# Decoupling the two spins with squares of Cholesky vectors: 6 electrons in 6 orbitals of propionitrile

Propionitrile (C₃H₅N, SMILES CCC#N, with its heavy atoms numbered from the left). Its heavy atoms lie in the xy plane. Bond lengths in Å: C3–N 1.14. We keep 6 electrons in 6 localized RHF/6-31G orbitals, and freeze the other 24. Filled in the mean field: 1 = sp(N), 2 = π(C3–N), 3 = πz(C3–N). Empty: 4 = πz*(C3–N), 5 = π*(C3–N), 6 = σ*(C3–N). The exchange integrals (pq|pq) listed below are rounded up, to keep the repulsion positive.

H = Σ h_pq E_pq + ½ Σ (pq|rs) (E_pq E_rs − δ_qr E_ps), where E_pq = a†_p↑ a_q↑ + a†_p↓ a_q↓. It is defined by these rounded integrals, in units of 5 millihartree, with h_pq = h_qp and (pq|rs) = (qp|rs) = (rs|pq). Any others are zero.
h11 = −645, h22 = −575, h33 = −575, h44 = −495, h55 = −496, h66 = −417, h16 = 5, h25 = 79, h34 = 79
(11|11) = 153, (11|22) = 97, (11|33) = 97, (11|44) = 100, (11|55) = 100, (11|66) = 106, (22|22) = 105, (22|33) = 96, (22|44) = 98, (22|55) = 106, (22|66) = 114, (33|33) = 105, (33|44) = 106, (33|55) = 98, (33|66) = 114, (44|44) = 112, (44|55) = 103, (44|66) = 118, (55|55) = 112, (55|66) = 118, (66|66) = 148
(12|12) = 9, (13|13) = 9, (14|14) = 12, (15|15) = 12, (16|16) = 7, (23|23) = 5, (24|24) = 4, (25|25) = 32, (26|26) = 7, (34|34) = 32, (35|35) = 4, (36|36) = 7, (45|45) = 5, (46|46) = 10, (56|56) = 10
(11|16) = 11, (11|25) = −34, (11|34) = −34, (22|16) = −6, (22|25) = −7, (22|34) = −6, (33|16) = −6, (33|25) = −6, (33|34) = −7, (44|16) = −6, (44|25) = −3, (44|34) = −4, (55|16) = −6, (55|25) = −4, (55|34) = −4, (66|16) = −8, (66|25) = −6, (66|34) = −6
(12|15) = −9, (12|26) = −3, (12|56) = 2, (13|14) = −9, (13|36) = −3, (13|46) = 2, (14|36) = 1, (14|46) = −5, (15|26) = 1, (15|56) = −5, (16|25) = −6, (16|34) = −6, (23|45) = 4, (24|35) = 3, (25|34) = 25

Proved bounds are rounded outwards, and the gaps between them come from the printed numbers. Means, estimates and other approximate numbers below are rounded one at a time, so a list of them can miss its exact total in the last digit, and one that shows as zero may just be small. The bounds and gains that are used to compare choices come from unrounded coefficients, so a proof with rounded ones can differ from them. Choices that are combined are tuned again together, so their gains do not simply add.

The aim is to bound the lowest energy E of 6 electrons from below. Every level has a state with three electrons of each spin. One spin then has 20 states, against 400 for both together. So the plan is to pay for the repulsion between opposite spins with squares, and to solve what is left for each spin exactly.

## A trial state

H is small enough to diagonalize numerically, so we use the ground state and its energy to choose a short trial state, allowing up to seven configurations and 26 determinants in all. For an upper bound, mix these configurations, where |2↑↓↑↓0⟩ means a†_1↑ a†_1↓ a†_2↑ a†_3↓ a†_4↑ a†_5↓ acting on the vacuum, and so on:
φ1 = |222000⟩
φ2 = |2↑↑↓↓0⟩ − 2|2↑↓↑↓0⟩ + |2↑↓↓↑0⟩ + |2↓↑↑↓0⟩ − 2|2↓↑↓↑0⟩ + |2↓↓↑↑0⟩
φ3 = |202020⟩
φ4 = |220200⟩
φ5 = |200220⟩
φ6 = |022020⟩
φ7 = |022200⟩
The determinant |222000⟩ has the energy −2·645 − 2·575 − 2·575 + 153 + 105 + 105 + 4·97 + 4·97 + 4·96 − 2·9 − 2·9 − 2·5 = −2113. By the Slater–Condon rules, the lower triangle of ⟨φi|H + 2113|φj⟩ is
φ1: 0
φ2: 150, 2604
φ3: 32, 126, 181
φ4: 32, 126, 0, 183
φ5: 0, 150, 32, 32, 372
φ6: 12, 0, 9, 0, 0, 261
φ7: 12, 0, 0, 9, 0, 5, 263
Take ψ = 50 φ1 − 2 φ2 − 7 φ3 − 7 φ4 + 2 φ5 − 2 φ6 − 2 φ7. Then ⟨ψ|H + 2113|ψ⟩ = −43156 and ⟨ψ|ψ⟩ = 2658, so E ≤ −2113 − 43156/2658 ≤ −2129.23.

## The repulsion between the spins

For one spin, let δn1 be the occupation of orbital 1 less its value in φ1, let T12 = a†_1 a_2 + a†_2 a_1, and so on, and let X_pq be δn_p for p = q and T_pq for p < q. Then
H = −943 + H↑ + H↓ + C, with C = Σ (pq|rs) X_pq↑ X_rs↓.
Here H↑ has all the terms that act only on up electrons, along with the mean field of the down electrons in φ1, and likewise H↓. Eliminate δn6, since the δn add up to zero, and factorize C by Cholesky's method, each time taking the largest remaining diagonal element among the T that excite φ1. Stop at a limit of seven vectors. With the vectors rounded, and their weights lowered to keep the rest positive,
C = 31.8 L1↑ L1↓ + 12.5 L2↑ L2↓ + 11.9 L3↑ L3↓ + 11.9 L4↑ L4↓ + 6.8 L5↑ L5↓ + 6.8 L6↑ L6↓ + 5.6 L7↑ L7↓ + C′
L1 = T25 − 0.88 δn1 − 0.03 δn2 + 0.09 δn4 + 0.06 δn5 − 0.19 T16 + 0.78 T34
L2 = T34 − 0.49 δn1 + 0.06 δn2 − 0.08 δn3 − 0.02 δn4 + 0.04 δn5 − 0.1 T16 + 0.02 T25
L3 = T14 − 0.75 T13 + 0.08 T36 − 0.42 T46
L4 = T15 − 0.75 T12 + 0.08 T26 − 0.42 T56
L5 = T26 − 0.33 T12 + 0.01 T15 + 0.06 T56
L6 = T36 − 0.33 T13 + 0.01 T14 + 0.06 T46
L7 = T16 + 2.28 δn1 + 0.33 δn2 + 0.33 δn3 + 0.44 δn4 + 0.42 δn5 + 0.01 T25 − 0.01 T34
Exact elimination shows that the matrix of C′ is positive too, so C′ is a sum of more such terms.

## The plain squares

The square (L↑ + L↓)² shows that L↑ L↓ ≥ −½ L↑² − ½ L↓². Using this for every term cancels the repulsion within each spin too, and leaves each spin the one-electron operator
F = −643.5 − 52 δn1 − 60 δn2 − 60 δn3 + 25.5 δn4 + 24.5 δn5 + 156.5 δn6 + 9.5 T16 − 5 T25 − 5 T34
Its lowest eigenvalue, rounded down and checked in exact arithmetic, gives Onsager's bound, E ≥ −943 − 2·644.52 = −2232.04, which is about 102.81 below the upper bound. In φ1, each T_ia from a filled to an empty orbital has ⟨T_ia²⟩ = 1, so these squares have the mean Σ (ia|ia) = 12 + 12 + 7 + 4 + 32 + 7 + 32 + 4 + 7 = 117.

## Squares that nearly vanish

Let A be the anti-Hermitian partner of L, with a†_i a_a − a†_a a_i in place of each such T_ia, and no other terms. Then L + A annihilates φ1. For any w > 0 and any y,
w |L↑ + y A↑ + L↓/4w|² = ½ L↑ L↓ + w |L↑ + y A↑|² + L↓²/16w,
where |B|² = B†B, and the same square with the spins exchanged pays for the other half. The plain square has w = ¼ and y = 0. With y near 1, a larger w lowers φ1 less, but lowers the state that L excites more. Suppose that L has the weight K, and that the state excited by its first T lies Δ above φ1 in F. If nothing else mattered, the best values would be w = √(Δ² + K²)/4K and y = Δ/√(Δ² + K²), and would raise the bound by K + Δ − √(Δ² + K²).

That estimate takes each vector alone, and ignores all other states and terms. The last column is what each really adds to those above it, with every w and y tuned (computed, not proved).

| vector | K | Δ | estimated w | estimated gain | computed gain |
| --- | --- | --- | --- | --- | --- |
| L1 | 31.8 | 84.5 | 0.7 | 26.01 | 33.71 |
| L2 | 12.5 | 85.5 | 1.7 | 11.59 | 7.78 |
| L3 | 11.9 | 77.5 | 1.6 | 10.99 | 12.44 |
| L4 | 11.9 | 76.5 | 1.6 | 10.98 | 11.55 |
| L5 | 6.8 | 216.5 | 8.0 | 6.69 | 6.01 |
| L6 | 6.8 | 216.5 | 8.0 | 6.69 | 5.71 |
| L7 | 5.6 | 208.5 | 9.3 | 5.52 | 4.78 |

Treat L1, L2, L3, L4, L5, L6 and L7, and keep the plain squares for the rest. Each spin is then left with the matrix F − Σ K (w |L + y A|² + L²/16w − ½ L²). Rounding can spoil the best w and y, so for a proof we tune them three times, with different safety margins, and keep the best rounded set.
Tuning gives (w, y) = (0.53, 0.7) for L1, (w, y) = (0.53, 0.88) for L2, (w, y) = (0.78, 1.03) for L3, (w, y) = (0.74, 1.03) for L4, (w, y) = (2, 1) for L5, (w, y) = (2, 1) for L6 and (w, y) = (0.74, 1.02) for L7. With one spin's occupations written in a row, the lowest diagonal elements of its matrix are then about
111000: −602.6, 110100: −581.7, 011100: −600.8, 101010: −577.5, 011010: −599.3, 100110: −556.8, 010110: −599.8, 001110: −595.7
Its lowest eigenvector has a weight of about 0.97 on the mean field, and its lowest eigenvalue is at least −603.6. So E ≥ −943 − 2·603.6 = −2150.2.

The lower bound is at most 20.97 below the upper bound. Evaluating each nonnegative part in ψ shows where that slack lies.

| part | slack |
| --- | --- |
| the squares for L1 | 2.32 |
| the squares for L2 | 1.15 |
| the squares for L3 | 1.65 |
| the squares for L4 | 1.72 |
| the squares for L5 | 0.52 |
| the squares for L6 | 0.52 |
| the squares for L7 | 1.11 |
| the plain squares for the rest of C | 9.75 |
| each spin's matrix, above its lowest eigenvalue | 2.24 |
| rounding of the total and of the rows above | −0.01 |

We also tried measuring each X in the squares from a new centre, found by a numerical search. A proof with the new centres raises the bound by only about 0.48, so keep the simpler one.

## Result

So −2150.20 ≤ E ≤ −2129.23 is proved for this Hamiltonian. The window is 20.97 wide (about 105 millihartree), against the 16.23 by which the upper bound lies below the mean-field determinant. Diagonalizing in floating point gives E ≈ −2130.28, which isn't part of the proof.

# The same method for 6 electrons in 6 orbitals of propionitrile with its C3–N bond stretched to 1.60 Å

Propionitrile (C₃H₅N, SMILES CCC#N, with its heavy atoms numbered from the left), with its C3–N bond stretched from 1.14 to 1.60 Å. Its heavy atoms lie in the xy plane. We keep 6 electrons in 6 localized RHF/6-31G orbitals, and freeze the other 24. Filled in the mean field: 1 = s(N), 2 = π(C3–N), 3 = πz(C3–N). Empty: 4 = πz*(C3–N), 5 = π*(C3–N), 6 = σ*(C3–N). The exchange integrals (pq|pq) listed below are rounded up, to keep the repulsion positive.

H = Σ h_pq E_pq + ½ Σ (pq|rs) (E_pq E_rs − δ_qr E_ps), where E_pq = a†_p↑ a_q↑ + a†_p↓ a_q↓. It is defined by these rounded integrals, in millihartree, with h_pq = h_qp and (pq|rs) = (qp|rs) = (rs|pq). Any others are zero.
h11 = −3362, h22 = −2555, h33 = −2629, h44 = −2215, h55 = −2299, h66 = −2606, h12 = 1, h16 = 33, h25 = 497, h34 = 474, h56 = −1
(11|11) = 724, (11|22) = 478, (11|33) = 508, (11|44) = 418, (11|55) = 449, (11|66) = 563, (22|22) = 457, (22|33) = 429, (22|44) = 420, (22|55) = 461, (22|66) = 498, (33|33) = 478, (33|44) = 447, (33|55) = 428, (33|66) = 509, (44|44) = 503, (44|55) = 460, (44|66) = 497, (55|55) = 501, (55|66) = 509, (66|66) = 666
(12|12) = 68, (13|13) = 78, (14|14) = 50, (15|15) = 60, (16|16) = 73, (23|23) = 19, (24|24) = 14, (25|25) = 165, (26|26) = 26, (34|34) = 153, (35|35) = 15, (36|36) = 26, (45|45) = 20, (46|46) = 35, (56|56) = 35
(11|16) = 51, (11|25) = −191, (11|34) = −186, (22|16) = −29, (22|25) = −52, (22|34) = −45, (33|16) = −26, (33|25) = −66, (33|34) = −76, (44|16) = −35, (44|25) = 22, (44|34) = 25, (55|16) = −32, (55|25) = 3, (55|34) = −2, (66|16) = −50, (66|25) = −66, (66|34) = −66
(12|15) = −62, (12|26) = −12, (12|56) = 13, (13|14) = −61, (13|36) = −14, (13|46) = 13, (14|36) = 7, (14|46) = −14, (15|26) = 7, (15|56) = −16, (16|25) = −20, (16|34) = −19, (23|24) = −3, (23|35) = −6, (23|45) = 16, (24|35) = 14, (24|45) = 4, (25|34) = 131, (26|56) = −1, (35|45) = 1, (36|46) = −2

The aim is to bound the lowest energy E of 6 electrons from below. Every level has a state with three electrons of each spin. One spin then has 20 states, against 400 for both together.

## A trial state

H is small enough to diagonalize numerically, so we use the ground state and its energy to choose a short trial state, allowing up to seven configurations and 26 determinants in all. For an upper bound, mix these configurations, where |2↑↓↑↓0⟩ means a†_1↑ a†_1↓ a†_2↑ a†_3↓ a†_4↑ a†_5↓ acting on the vacuum, and so on:
φ1 = |222000⟩
φ2 = |2↑↑↓↓0⟩ − 2|2↑↓↑↓0⟩ + |2↑↓↓↑0⟩ + |2↓↑↑↓0⟩ − 2|2↓↑↓↑0⟩ + |2↓↓↑↑0⟩
φ3 = |202020⟩
φ4 = |220200⟩
φ5 = |200220⟩
φ6 = |22↑↓00⟩ − |22↓↑00⟩
φ7 = |022002⟩
The determinant |222000⟩ has the energy −2·3362 − 2·2555 − 2·2629 + 724 + 457 + 478 + 4·478 + 4·508 + 4·429 − 2·68 − 2·78 − 2·19 = −10103. By the Slater–Condon rules, the lower triangle of ⟨φi|H + 10103|φj⟩ is
φ1: 0
φ2: 786, 7794
φ3: 165, 690, 460
φ4: 153, 690, 0, 523
φ5: 0, 786, 153, 165, 1127
φ6: 0, 522, 0, 202, 0, 742
φ7: 73, 0, 0, 0, 0, 0, 1726
Take ψ = 50 φ1 − 3 φ2 − 12 φ3 − 11 φ4 + 5 φ5 + 4 φ6 − 2 φ7. Then ⟨ψ|H + 10103|ψ⟩ = −365254 and ⟨ψ|ψ⟩ = 2934, so E ≤ −10103 − 365254/2934 ≤ −10227.4.

## The repulsion between the spins

For one spin, let δn1 be the occupation of orbital 1 less its value in φ1, let T12 = a†_1 a_2 + a†_2 a_1, and so on, and let X_pq be δn_p for p = q and T_pq for p < q. Then
H = −4489 + H↑ + H↓ + C, with C = Σ (pq|rs) X_pq↑ X_rs↓.
Eliminate δn6, since the δn add up to zero, and factorize C by Cholesky's method, each time taking the largest remaining diagonal element among the T that excite φ1. Stop at a limit of seven vectors. With the vectors rounded, and their weights lowered to keep the rest positive,
C = 163 L1↑ L1↓ + 70 L2↑ L2↓ + 59 L3↑ L3↓ + 50 L4↑ L4↓ + 49 L5↑ L5↓ + 25 L6↑ L6↓ + 24 L7↑ L7↓ + C′
L1 = T25 − 0.76 δn1 + 0.08 δn2 + 0.53 δn4 + 0.42 δn5 − 0.12 T16 + 0.79 T34
L2 = T16 + 1.22 δn1 + 0.32 δn2 + 0.34 δn3 + 0.36 δn4 + 0.37 δn5 − 0.01 T25 − 0.05 T34
L3 = T15 − 1.03 T12 + 0.12 T26 − 0.27 T56
L4 = T34 − 0.35 δn1 + 0.23 δn2 − 0.17 δn3 + 0.47 δn4 + 0.22 δn5 + 0.04 T25
L5 = T14 − 1.22 T13 + 0.14 T36 − 0.28 T46
L6 = T26 − 0.19 T12 + 0.04 T56
L7 = T36 − 0.22 T13 + 0.01 T14
Exact elimination shows that the matrix of C′ is positive too, so C′ is a sum of more such terms.

## The plain squares

The square (L↑ + L↓)² shows that L↑ L↓ ≥ −½ L↑² − ½ L↓². Using this for every term cancels the repulsion within each spin too, and leaves each spin the one-electron operator
F = −3098 − 468.5 δn1 − 201.5 δn2 − 183.5 δn3 − 32.5 δn4 − 21 δn5 + 103.5 δn6 + T12 + 52.5 T16 − 64 T25 − 82 T34 − T56
Its lowest eigenvalue, rounded down and checked in exact arithmetic, gives Onsager's bound, E ≥ −4489 − 2·3159.2 = −10807.4, which is about 580.0 below the upper bound. In φ1, each T_ia from a filled to an empty orbital has ⟨T_ia²⟩ = 1, so these squares have the mean Σ (ia|ia) = 50 + 60 + 73 + 14 + 165 + 26 + 153 + 15 + 26 = 582.

## Squares that nearly vanish

The last column is what each really adds to those above it, with every w and y tuned (computed, not proved).

| vector | K | Δ | estimated w | estimated gain | computed gain |
| --- | --- | --- | --- | --- | --- |
| L1 | 163 | 180.5 | 0.4 | 100.3 | 90.3 |
| L2 | 70 | 572 | 2.1 | 65.7 | 67.7 |
| L3 | 59 | 447.5 | 1.9 | 55.1 | 77.4 |
| L4 | 50 | 151 | 0.8 | 41.9 | 12.5 |
| L5 | 49 | 436 | 2.2 | 46.3 | 71.8 |
| L6 | 25 | 305 | 3.1 | 24.0 | 15.1 |
| L7 | 24 | 287 | 3.0 | 23.0 | 10.8 |

Treat L1, L2, L3, L4, L5, L6 and L7, and keep the plain squares for the rest.
Tuning gives (w, y) = (0.27, 0.5) for L1, (w, y) = (0.59, 0.93) for L2, (w, y) = (0.61, 1.27) for L3, (w, y) = (0.28, 0.61) for L4, (w, y) = (0.57, 1.52) for L5, (w, y) = (0.75, 0.95) for L6 and (w, y) = (0.67, 0.92) for L7. With one spin's occupations written in a row, the lowest diagonal elements of its matrix are then about
111000: −2952, 110100: −2926, 101100: −2885, 110010: −2900, 101010: −2906, 100110: −2880, 010110: −2892, 000111: −2889
Its lowest eigenvector has a weight of about 0.52 on the mean field, and its lowest eigenvalue is at least −2986.4. So E ≥ −4489 − 2·2986.4 = −10461.8.

The lower bound is at most 234.4 below the upper bound.

| part | slack |
| --- | --- |
| the squares for L1 | 34.8 |
| the squares for L2 | 11.3 |
| the squares for L3 | 23.8 |
| the squares for L4 | 14.4 |
| the squares for L5 | 29.9 |
| the squares for L6 | 4.0 |
| the squares for L7 | 4.5 |
| the plain squares for the rest of C | 43.2 |
| each spin's matrix, above its lowest eigenvalue | 68.3 |
| rounding of the total and of the rows above | 0.2 |

## Recentring

Each spin can now move away from the mean field without paying for the repulsion between the two spins' displacements. To make it pay, measure each X from a new centre x. Then
C = Σ (pq|rs) [(X↑ − x)_pq (X↓ − x)_rs + x_pq (X↑ + X↓ − x)_rs].
Treat the first term as before, with the same A, and give each spin its own linear term and half of the constant. The best centres are the means of the X in the lowest state, or mixture of states, that results.

In the present eigenvector, the largest means are about −0.32 for δn3, 0.66 for T25 and 0.83 for T34. A numerical search leads to the centres −0.02 for δn1, −0.11 for δn2, −0.13 for δn3, 0.13 for δn4, 0.11 for δn5, 0.02 for δn6, −0.04 for T16, −0.05 for T25 and 0.04 for T34.
Tuning gives (w, y) = (0.35, 0.48) for L1, (w, y) = (0.83, 0.96) for L2, (w, y) = (0.58, 0.9) for L3, (w, y) = (0.36, 0.71) for L4, (w, y) = (0.51, 0.93) for L5, (w, y) = (1.17, 0.98) for L6 and (w, y) = (1.09, 0.97) for L7. With one spin's occupations written in a row, the lowest diagonal elements of its matrix are then about
111000: −2933, 110100: −2909, 110010: −2864, 101010: −2892, 100110: −2870, 100101: −2888, 100011: −2878, 000111: −2868
Its lowest eigenvector has a weight of about 0.92 on the mean field, and its lowest eigenvalue is at least −2938. So E ≥ −4489 − 2·2938 = −10365.

The lower bound is at most 137.6 below the upper bound.

| part | slack |
| --- | --- |
| the squares for L1 | 22.3 |
| the squares for L2 | 7.7 |
| the squares for L3 | 19.2 |
| the squares for L4 | 8.2 |
| the squares for L5 | 20.8 |
| the squares for L6 | 2.7 |
| the squares for L7 | 2.8 |
| the plain squares for the rest of C | 42.8 |
| each spin's matrix, above its lowest eigenvalue | 11.1 |

## Result

So −10365.0 ≤ E ≤ −10227.4 is proved for this Hamiltonian. The window is 137.6 millihartree wide, against the 124.4 by which the upper bound lies below the mean-field determinant. Diagonalizing in floating point gives E ≈ −10234.3, which isn't part of the proof.

# The same method for 6 electrons in 5 orbitals of the molecule CCC(O)=C=N with its C3–O–H12 angle at 180°

The molecule C₄H₇NO (SMILES CCC(O)=C=N, with its heavy atoms numbered from the left), with its C3–O–H12 angle set to 180°. Bond lengths in Å: C2–C3 1.51; C3–O 1.39. We keep 6 electrons in 5 localized RHF/6-31G orbitals, and freeze the other 40. Filled in the mean field: 1 = σ(C3–O), 2 = σ(C2–C3), 3 = p(O). Empty: 4 = σ*(C3–O), 5 = σ*(C2–C3). The exchange integrals (pq|pq) listed below are rounded up, to keep the repulsion positive.

H = Σ h_pq E_pq + ½ Σ (pq|rs) (E_pq E_rs − δ_qr E_ps), where E_pq = a†_p↑ a_q↑ + a†_p↓ a_q↓. It is defined by these rounded integrals, in millihartree, with h_pq = h_qp and (pq|rs) = (qp|rs) = (rs|pq). Any others are zero.
h11 = −3569, h22 = −2751, h33 = −2986, h44 = −2508, h55 = −1761, h12 = −136, h13 = 12, h14 = 224, h15 = 4, h23 = 29, h24 = −104, h25 = 267, h34 = 2, h35 = 22, h45 = 96
(11|11) = 742, (11|22) = 369, (11|33) = 619, (11|44) = 681, (11|55) = 368, (22|22) = 697, (22|33) = 281, (22|44) = 452, (22|55) = 637, (33|33) = 739, (33|44) = 546, (33|55) = 280, (44|44) = 716, (44|55) = 451, (55|55) = 633
(12|12) = 10, (13|13) = 48, (14|14) = 170, (15|15) = 11, (23|23) = 1, (24|24) = 24, (25|25) = 154, (34|34) = 26, (35|35) = 2, (45|45) = 27
(11|12) = 14, (11|14) = −91, (11|15) = 9, (11|23) = −5, (11|24) = 35, (11|25) = −83, (11|34) = −1, (11|35) = −8, (11|45) = −18, (22|12) = 14, (22|13) = −5, (22|14) = 83, (22|15) = −24, (22|23) = 3, (22|24) = −8, (22|25) = −21, (22|35) = 8, (22|45) = −9, (33|12) = 3, (33|14) = −157, (33|15) = 12, (33|23) = −4, (33|24) = 27, (33|25) = −44, (33|34) = −1, (33|35) = −17, (33|45) = −17, (44|12) = 16, (44|13) = 1, (44|14) = −8, (44|15) = 6, (44|23) = −4, (44|24) = 24, (44|25) = −117, (44|35) = −5, (44|45) = −4, (55|12) = 10, (55|13) = −4, (55|14) = 81, (55|15) = −20, (55|23) = 3, (55|24) = −8, (55|25) = 1, (55|35) = 8, (55|45) = −6
(12|13) = −3, (12|14) = 11, (12|15) = −8, (12|23) = −1, (12|24) = 13, (12|25) = −11, (12|45) = −12, (13|15) = 2, (13|24) = −2, (13|25) = −1, (13|34) = −28, (13|35) = 1, (13|45) = 4, (14|15) = −10, (14|24) = −4, (14|25) = −36, (14|34) = 1, (14|35) = 8, (14|45) = 11, (15|24) = −10, (15|25) = −3, (15|34) = 1, (15|35) = −1, (15|45) = 14, (23|24) = −1, (23|25) = 4, (23|34) = 1, (24|25) = −7, (24|35) = −1, (24|45) = −21, (25|35) = 2, (25|45) = −10, (34|35) = −2, (34|45) = −1

The aim is to bound the lowest energy E of 6 electrons from below. Every level has a state with three electrons of each spin. One spin then has 10 states, against 100 for both together.

## A trial state

H is small enough to diagonalize numerically, so we use the ground state and its energy to choose a short trial state, allowing up to seven configurations and 26 determinants in all. For an upper bound, mix these configurations, where |↑↓2↑↓⟩ means a†_1↑ a†_2↓ a†_3↑ a†_3↓ a†_4↑ a†_5↓ acting on the vacuum, and so on:
φ1 = |22200⟩
φ2 = |02220⟩
φ3 = |20202⟩
φ4 = |↑↑2↓↓⟩ + |↑↓2↑↓⟩ − 2|↑↓2↓↑⟩ − 2|↓↑2↑↓⟩ + |↓↑2↓↑⟩ + |↓↓2↑↑⟩
φ5 = |22020⟩
φ6 = |20220⟩
φ7 = |00222⟩
The determinant |22200⟩ has the energy −2·3569 − 2·2751 − 2·2986 + 742 + 697 + 739 + 4·369 + 4·619 + 4·281 − 2·10 − 2·48 − 2·1 = −11476. By the Slater–Condon rules, the lower triangle of ⟨φi|H + 11476|φj⟩ is
φ1: 0
φ2: 170, 2152
φ3: 154, 0, 1904
φ4: 216, 144, 144, 25590
φ5: 26, 48, 0, 0, 1575
φ6: 24, 10, 27, −72, 1, 2443
φ7: 0, 154, 170, 216, 0, 11, 4052
Take ψ = 500 φ1 − 39 φ2 − 40 φ3 − 4 φ4 − 7 φ5 − 4 φ6 + 3 φ7. Then ⟨ψ|H + 11476|ψ⟩ = −7005793 and ⟨ψ|ψ⟩ = 253387, so E ≤ −11476 − 7005793/253387 ≤ −11503.6.

## The repulsion between the spins

For one spin, let δn1 be the occupation of orbital 1 less its value in φ1, let T12 = a†_1 a_2 + a†_2 a_1, and so on, and let X_pq be δn_p for p = q and T_pq for p < q. Then
H = −4716 + H↑ + H↓ + C, with C = Σ (pq|rs) X_pq↑ X_rs↓.
Eliminate δn5, since the δn add up to zero, and factorize C by Cholesky's method, each time taking the largest remaining diagonal element among the T that excite φ1. Stop when that element is 2 millihartree or less. With the vectors rounded, and their weights lowered to keep the rest positive,
C = 167 L1↑ L1↓ + 143 L2↑ L2↓ + 25 L3↑ L3↓ + 23 L4↑ L4↓ + 5 L5↑ L5↓ + C′
L1 = T14 − 1.01 δn1 + 0.01 δn2 − 1.4 δn3 − 0.52 δn4 + 0.06 T12 − 0.06 T15 − 0.02 T24 − 0.21 T25 + 0.01 T34 + 0.05 T35 + 0.06 T45
L2 = T25 − 0.81 δn1 − 0.15 δn2 − 0.64 δn3 − 0.93 δn4 − 0.06 T12 − 0.01 T13 − 0.01 T14 − 0.03 T15 + 0.03 T23 − 0.05 T24 + 0.03 T35 − 0.05 T45
L3 = T34 + 0.03 δn1 + 0.05 δn3 + 0.03 δn4 − 1.08 T13 − 0.03 T14 + 0.04 T15 + 0.04 T23 + 0.01 T25 − 0.08 T35 − 0.04 T45
L4 = T24 + 1.44 δn1 − 0.04 δn2 + 1.09 δn3 + δn4 + 0.54 T12 − 0.09 T13 − 0.03 T14 − 0.44 T15 − 0.03 T23 − 0.02 T25 − 0.03 T35 − 0.9 T45
L5 = T15 + 5.18 δn1 − 0.86 δn2 + 4.54 δn3 + 4.65 δn4 − 0.38 T12 + 0.37 T13 − 0.05 T14 − 0.04 T23 − 0.05 T24 − 0.18 T25 + 0.02 T34 − 0.1 T35 + 0.92 T45
Exact elimination shows that the matrix of C′ is positive too, so C′ is a sum of more such terms.

## The plain squares

The square (L↑ + L↓)² shows that L↑ L↓ ≥ −½ L↑² − ½ L↓². Using this for every term cancels the repulsion within each spin too, and leaves each spin the one-electron operator
F = −3573.5 − 599.5 δn1 − 500 δn2 − 116 δn3 + 368.5 δn4 + 395.5 δn5 − 84.5 T12 + 2.5 T13 − 56 T14 + 3 T15 + 18 T23 − 5 T24 − 4.5 T25 − T34 − 10 T35 + 22.5 T45
Its lowest eigenvalue, rounded down and checked in exact arithmetic, gives Onsager's bound, E ≥ −4716 − 2·3577 = −11870, which is about 366.4 below the upper bound. In φ1, each T_ia from a filled to an empty orbital has ⟨T_ia²⟩ = 1, so these squares have the mean Σ (ia|ia) = 170 + 11 + 24 + 154 + 26 + 2 = 387.

## Squares that nearly vanish

The last column is what each really adds to those above it, with every w and y tuned (computed, not proved).

| vector | K | Δ | estimated w | estimated gain | computed gain |
| --- | --- | --- | --- | --- | --- |
| L1 | 167 | 968 | 1.5 | 152.7 | 156.1 |
| L2 | 143 | 895.5 | 1.6 | 131.7 | 124.4 |
| L3 | 25 | 484.5 | 4.9 | 24.4 | 25.8 |
| L4 | 23 | 868.5 | 9.4 | 22.7 | 23.8 |
| L5 | 5 | 995 | 49.8 | 5.0 | 4.4 |

Treat L1, L2, L3, L4 and L5, and keep the plain squares for the rest.
Tuning gives (w, y) = (0.86, 0.98) for L1, (w, y) = (1.28, 0.99) for L2, (w, y) = (1.56, 1.02) for L3, (w, y) = (1.11, 1.03) for L4 and (w, y) = (0.51, 1.07) for L5. With one spin's occupations written in a row, the lowest diagonal elements of its matrix are then about
11100: −3408, 11010: −3277, 01110: −3103, 11001: −3251, 10101: −3300, 10011: −3219, 01011: −3115, 00111: −3063
Its lowest eigenvector has a weight of about 0.95 on the mean field, and its lowest eigenvalue is at least −3409.8. So E ≥ −4716 − 2·3409.8 = −11535.6.

The lower bound is at most 32.0 below the upper bound.

| part | slack |
| --- | --- |
| the squares for L1 | 6.0 |
| the squares for L2 | 1.3 |
| the squares for L3 | 2.1 |
| the squares for L4 | 3.1 |
| the squares for L5 | 1.4 |
| the plain squares for the rest of C | 10.5 |
| each spin's matrix, above its lowest eigenvalue | 7.6 |

We also tried measuring each X in the squares from a new centre, found by a numerical search. A proof with the new centres raises the bound by only about 2.0, so keep the simpler one.

## Result

So −11535.6 ≤ E ≤ −11503.6 is proved for this Hamiltonian. The window is 32.0 millihartree wide, against the 27.6 by which the upper bound lies below the mean-field determinant. Diagonalizing in floating point gives E ≈ −11504.3, which isn't part of the proof.